Nucleation of superconductivity in a film in a reversing magnetic field

The linearized Ginzburg–Landau operator H = −∂²/∂x² + (−i∂/∂y − A(x))² acts in the continuum strip, with ∂ψ/∂x = 0 at x = 0 and ∂ψ/∂x = 0 at x = 4.5. The field B = A′ is 0 for 0 < x < 1.5, 1 for 1.5 < x < 2.5 and −2 for 2.5 < x < 4.5, and A(0) = 0. Enclose E, the bottom of the spectrum.

Bounds are rounded outwards (lower ones down, upper ones up), and the least values of G and the parabolas' minima are rounded down. Gaps come from the printed numbers.

Here A = 0, x − 1.5 and −2x + 6 in turn. For ψ = e^(iky)f(x), the potential for f is (A − k)², with lowest level E(k).

From above, take f = 16 − x² on 0 < x < 4, and 0 elsewhere.
x | ∫f² | ∫f′² | ∫Af² | ∫A²f²
0 to 1.5 | 55923/160 | 9/2 | 0 | 0
1.5 to 2.5 | 34403/240 | 49/3 | 30611/480 | 66929/1680
2.5 to 4 | 8523/160 | 129/2 | 3411/320 | 23913/1120
The best k is ⟨A⟩ ≈ 0.1363, with energy 0.1563 + 0.1120 − 0.0186, so E ≤ 0.250.

At k = 0.1, for any continuous F, expanding ∫(f′ + Ff)² ≥ 0 bounds E(k) by the least of G = F′ − F² + (A − 0.1)².
x | F | G | least
0 to 0.5 | 0.12x | 0.13 − 0.0144x² | 0.126
0.5 to 1 | 0.12x | 0.13 − 0.0144x² | 0.115
1 to 1.5 | −0.04 + 0.16x | 0.1684 + 0.0128x − 0.0256x² | 0.130
1.5 to 2 | −0.04 + 0.16x | 2.7184 − 3.1872x + 0.9744x² | 0.112
2 to 2.5 | 0.2 + 0.04x | 2.56 − 3.216x + 0.9984x² | 0.121
2.5 to 3 | −0.5 + 0.32x | 34.88 − 23.28x + 3.8976x² | 0.117
3 to 3.5 | −0.5 + 0.32x | 34.88 − 23.28x + 3.8976x² | 0.118
3.5 to 4 | 3 − 0.68x | 25.13 − 19.52x + 3.5376x² | 0.145
4 to 4.5 | 17.08 − 4.2x | −261.1164 + 119.872x − 13.64x² | 0.131
The boundary terms have the right sign, as F(0) = 0 ≥ 0 and F(4.5) = −1.82 ≤ 0, so E(0.1) ≥ 0.112, against an uncertified estimate of 0.217.

A ranges from −3 to 1, and beyond those k the potential only rises. In between, E(k) − k² is a minimum of functions linear in k, so it's concave and lies above its chords. Fine step potentials bound E(k) at each node:
k | E(k) ≥ | parabola below E back to the last node (rounded) | its minimum
−3 | 1.999 | – | –
−1 | 1.281 | k² + 3.6410k + 3.9220 | 0.607 at −1.82
−0.1 | 0.252 | k² − 0.0433k + 0.2377 | 0.252 at −0.1
0.1 | 0.216 | k² − 0.1800k + 0.2240 | 0.215 at 0.09
1 | 0.935 | k² − 0.3011k + 0.2361 | 0.213 at 0.15
The weakest stretch, 0.1 to 1, gives E ≥ 0.213.

Finite elements at k = 0.098 give E ≤ 0.216586. Adding nodes where the bound is weakest, with each E(k) bounded to five places:
nodes | weakest k | lower | gap/max abs(B) | seconds
2 | −0.87 | −2.6 | 1.4 | 0.1
4 | 0.03 | 0.2122 | 0.0022 | 0.2
7 | 0.11 | 0.216496 | 4.5e-5 | 0.3
8 | 0.10 | 0.216550 | 1.8e-5 | 0.3
With 8 nodes, the parabolas stay above the unrounded upper bound outside [0.06, 0.14], so any minimizing k lies there.

At k = 0.098, ⟨x⟩ ≈ 1.09, ⟨(A − k)²⟩ ≈ 0.0741 and E″ ≈ 1.8, and the regions hold 0.72191, 0.21625 and 0.06184 of the state (uncertified).